Inner projections for two anyons with statistics parameter 1/2 in a trap, with Rydberg-dressed repulsion

Two anyons in a plane gain the phase exp(iπα), α = 1/2, on exchange, and their wavefunction vanishes at contact. They have H = ½(p₁² + p₂² + r₁² + r₂²) + V in oscillator units, with V = 5/(1 + r⁶) at distance r. E is the lowest level with relative angular momentum α and an unexcited centre of mass.

Bounds are rounded outwards (lower ones down, upper ones up). Gaps come from the printed numbers.

Write the state as f(r) times the free r^(1/2) exp(−r²/4). On f, H = 5/2 + K + V, and means ⟨…⟩ have the weight r² exp(−r²/2). Here Krᵏ = k rᵏ − k(k + 1) rᵏ⁻², so Kr² = −6 + 2r², Kr³ = −12r + 3r³, Kr⁴ = −20r² + 4r⁴ and Kr⁵ = −30r³ + 5r⁵. Its levels are 0, 2, 4, … ⟨Krᵏ⟩ = 0 and ⟨r⟩ = μ = 2√(2/π) ≈ 1.595769 give ⟨r²⟩ = 3, ⟨r³⟩ = 4μ, ⟨r⁴⟩ = 15, ⟨r⁵⟩ = 24μ, ⟨r⁶⟩ = 105, ⟨r⁷⟩ = 192μ, ⟨r⁸⟩ = 945, ⟨r⁹⟩ = 1920μ, ⟨r¹⁰⟩ = 10395, ⟨r¹¹⟩ = 23040μ, ⟨r¹²⟩ = 135135, ⟨r¹³⟩ = 322560μ, ⟨r¹⁴⟩ = 2027025, ⟨r¹⁵⟩ = 5160960μ and ⟨r¹⁶⟩ = 34459425.

Schwarz's inequality gives V ≥ |g⟩⟨g|/⟨g²/V⟩ for any g. Choosing g = (K − ε)f makes this weaker repulsion solvable: it lifts as many of K's levels above ε as the quadratic form G = ⟨fg⟩ + ⟨g²/V⟩ has negative directions. Try f = 1, with Kf = 0 and 1/V = (1 + r⁶)/5:
⟨(1 + r⁶)f²⟩ = ⟨1 + r⁶⟩ = 1 + 105 = 106.
So G = (106/5)ε² − ε, negative from 0 to 0.047. Hence E − 5/2 ≥ 0.047.

At ε = 0.632, one level must be lifted:
f = 1 + 1.5569r² − 0.60902r³ + 0.10084r⁴ − 0.0061736r⁵
g ≈ −9.9734 + 7.30824r + 0.113039r² − 1.25695r³ + 0.339629r⁴ − 0.0269663r⁵ (used unrounded)
⟨fg⟩ ≈ −4.063213
⟨g²/V⟩ ≈ 4.063157.
G ≈ −0.000056 < 0, so E − 5/2 ≥ 0.632. Bazley's projection on 1, 2, 4, 8 and 16 of K's eigenfunctions gives 0.047, 0.137, 0.377, 0.632 and 0.6615.

Building f from the first n of 1, r², r³, …, with Rayleigh–Ritz in the same, encloses E − 5/2. Gaps are relative to V's shift of this level, about 0.671.
n | lower | upper | gap | time
2 | 0.13 | 0.73 | 89% | 9 ms
3 | 0.32 | 0.68 | 54% | 0.27 s
4 | 0.53 | 0.68 | 22% | 0.12 s
6 | 0.648 | 0.672 | 3.6% | 20 ms
8 | 0.655 | 0.671 | 2.4% | 30 ms
12 | 0.6675 | 0.6708 | 0.49% | 70 ms
16 | 0.67015 | 0.67071 | 0.083% | 0.13 s
24 | 0.670662 | 0.670706 | 0.0066% | 0.29 s
So 3.170662 ≤ E ≤ 3.170706.